Band minimum with Rashba spin–orbit coupling and a Zeeman term, in a rectangular lattice with plane group p2gg

A spin-½ particle in the infinite plane has H = p² + 0.5 p₁σy − 0.5 p₂σx + 0.1 σz + V, where p₁ and p₂ are the components of −i∇ along ∇x and across it (on the side of ∇y), and

V = 2.5 C₁ − 2.5 C₂
C₁ = sin 2x sin y
C₂ = sin x sin 2y

The coordinates are the phases bᵢ·r of the cell's reciprocal basis, so ∇² = ∂x² + 1.5∂y², with energies in units of ħ²b₁²/2m. Reciprocal vectors G = (h, j) have integer entries, and |G|² = h² + 1.5j². Bound its least energy E₁ over all Bloch vectors.

Bounds are rounded outwards (lower ones down, upper ones up), and squared distances are rounded up. Percentages come from the printed numbers.

Term by term V ≥ −(2.5×1 + 2.5×1) = −5, and subdividing the cell proves V ≥ v = −3.85. First bound E₀, the least energy of p² + V, whose eigenfunction is positive and so fully symmetric.

function | t = p² | mean square
f₁ = 1 | 0 | 1
f₂ = cos x cos y | 2.5 | 1/4
f₃ = sin 2x sin y | 5.5 | 1/4
f₄ = cos 2y | 6 | 1/2
f₅ = sin x sin 2y | 7 | 1/4
f₆ = cos 3x cos y | 10.5 | 1/4
f₇ = cos x cos 3y | 14.5 | 1/4
f₈ = cos 4x | 16 | 1/2
f₉ = cos 4x cos 2y | 22 | 1/4
f₁₀ = cos 3x cos 3y | 22.5 | 1/4

C₁f₁ = f₃
C₂f₁ = f₅
Vf₁ = 2.5 f₃ − 2.5 f₅
C₁f₃ = (1/4) f₁ − (1/4) f₄ − (1/4) f₈ + (1/4) f₉
C₂f₃ = (1/4) f₂ − (1/4) f₆ − (1/4) f₇ + (1/4) f₁₀
Vf₃ = 0.625 f₁ − 0.625 f₂ − 0.625 f₄ + 0.625 f₆ + 0.625 f₇ − 0.625 f₈ + 0.625 f₉ − 0.625 f₁₀

Orthogonal to f₁ and f₃, p² + V ≥ t + v ≥ 2.5 − 3.85 = −1.35. So E = −1.427 is a lower bound if the Schur complement of p² + V − E on f₁ and f₃ is nonnegative. Each other function lowers that by at most the product of its couplings over t + v − E, which leaves [[a, b], [b, c]], with
a = 1.427 − 1.5625/4.577 ≥ 1.0856
c = 1.73175 − (25/256)/0.077 − 0.1953125/3.577 − (25/256)/8.077 − (25/256)/12.077 − 0.1953125/13.577 − (25/256)/19.577 − (25/256)/20.077 ≥ 0.3644
b = 0.625
As a > 0 and ac ≥ b², E₀ ≥ −1.427. From above, f₁ + u f₃ has energy (1.25 u + 1.375 u²)/(1 + 0.25 u²), and u = −0.43 gives E₀ ≤ −0.270. More functions give −0.5157 ≤ E₀ ≤ −0.5156.

Without V the least energy is min [p² − √(0.25 p² + 0.01)] = −0.1025, so E₁ ≥ −3.953. Multiplying the minimizing spinor plane wave by that eigenfunction gives E₁ ≤ E₀ − 0.1025 ≤ −0.618. Completing squares, H = (p₁ + 0.25σy)² + (p₂ − 0.25σx)² − 0.125 + 0.1σz + V. A gauge field, even a matrix one, can't bring the kinetic energy below that of the spinor's modulus, so this diamagnetic inequality gives E₁ ≥ E₀ − 0.125 − 0.1 ≥ −0.741. Or give a share s of p² to the spin terms and the rest to V, and add the two parts' least energies. These rows include the best of s = 0.1, 0.2, …, 0.9:

s | spin part ≥ | lattice part ≥ | E₁ ≥
0.1 | −0.629 | −0.574 | −1.203
0.3 | −0.221 | −0.736 | −0.957
0.5 | −0.145 | −1.006 | −1.151

V's symmetries, with the spin turned to match and time reversed for each reflection, leave 1/4 of the zone, a quadrilateral with corners Γ = (0, 0), X = (1/2, 0), Y = (0, 1/2) and S = (1/2, 1/2). Keep 230 spinor waves, and use H ≥ p² − 0.5 |p| − 3.95 on the rest, with |p| ≥ |G| − max |k|, in a Schur complement at energy 0.7, to get a lower matrix. Cut the domain into cells, and let μ be the lower matrix's least eigenvalue at k, which is at most the lowest band there. For any point c, μ − |k − c|² is concave in k, so its least value at the corners bounds the whole cell. With rounded entries, eight triangles give E₁ ≥ −0.658:

corners | μ there | c | squared distance to c | least difference
Γ, (0, 1/4), (1/8, 1/8) | −0.639, −0.624, −0.636 | (0, 0.1) | 0.015, 0.034, 0.017 | −0.658
Γ, (1/4, 0), (1/8, 1/8) | −0.639, −0.632, −0.636 | (0.11, 0.02) | 0.013, 0.021, 0.017 | −0.653
(0, 1/4), Y, (1/4, 1/4) | −0.624, −0.510, −0.603 | (0.08, 0.25) | 0.007, 0.101, 0.029 | −0.632
(1/8, 1/8), (0, 1/4), (1/4, 1/4) | −0.636, −0.624, −0.603 | (0.08, 0.17) | 0.006, 0.016, 0.039 | −0.642
(1/8, 1/8), (1/4, 0), (1/4, 1/4) | −0.636, −0.632, −0.603 | (0.21, 0.09) | 0.010, 0.014, 0.040 | −0.646
(1/4, 0), X, (1/4, 1/4) | −0.632, −0.566, −0.603 | (0.25, 0.09) | 0.013, 0.075, 0.039 | −0.645
(1/4, 1/4), Y, S | −0.603, −0.510, −0.412 | (0.2, 0.3) | 0.007, 0.100, 0.150 | −0.610
(1/4, 1/4), X, S | −0.603, −0.566, −0.412 | (0.35, 0.15) | 0.025, 0.057, 0.207 | −0.628

Ritz's value at (0, 1/16), found by the bisection below, gives E₁ ≤ −0.638606. The slack is the distance to the best upper bound, as a share of E₀ − E₁ ≈ 0.123. Now bisect the worst cell repeatedly, each half keeping its parent's bound if that is better. Here the corner values and distances aren't rounded.

method | E₁ ≥ | slack | time
diamagnetic | −0.741 | 83% | –
sharing, s = 0.3 | −0.957 | 259% | –
two triangles | −0.703 | 52% | 0.1 s
eight triangles | −0.655 | 13% | 0.6 s
30 triangles | −0.6403 | 1.4% | 2.4 s
120 triangles | −0.63876 | 0.13% | 9.3 s
500 triangles | −0.638628 | 0.018% | 37 s

So −0.638628 ≤ E₁ ≤ −0.638606. At Γ the band is at least −0.638542, so the minimum isn't there. The spin terms gain between 1.19 and 1.21 times what they do without V. At other couplings:

spin–orbit terms times | E₀ − E₁ | without V | a near-best k
0.5 | [0.105, 0.106] | 0.100 | (0, 0)
1 | [0.122, 0.124] | 0.103 | (0, 0.06)
1.5 | [0.191, 0.192] | 0.158 | (0, 0.28)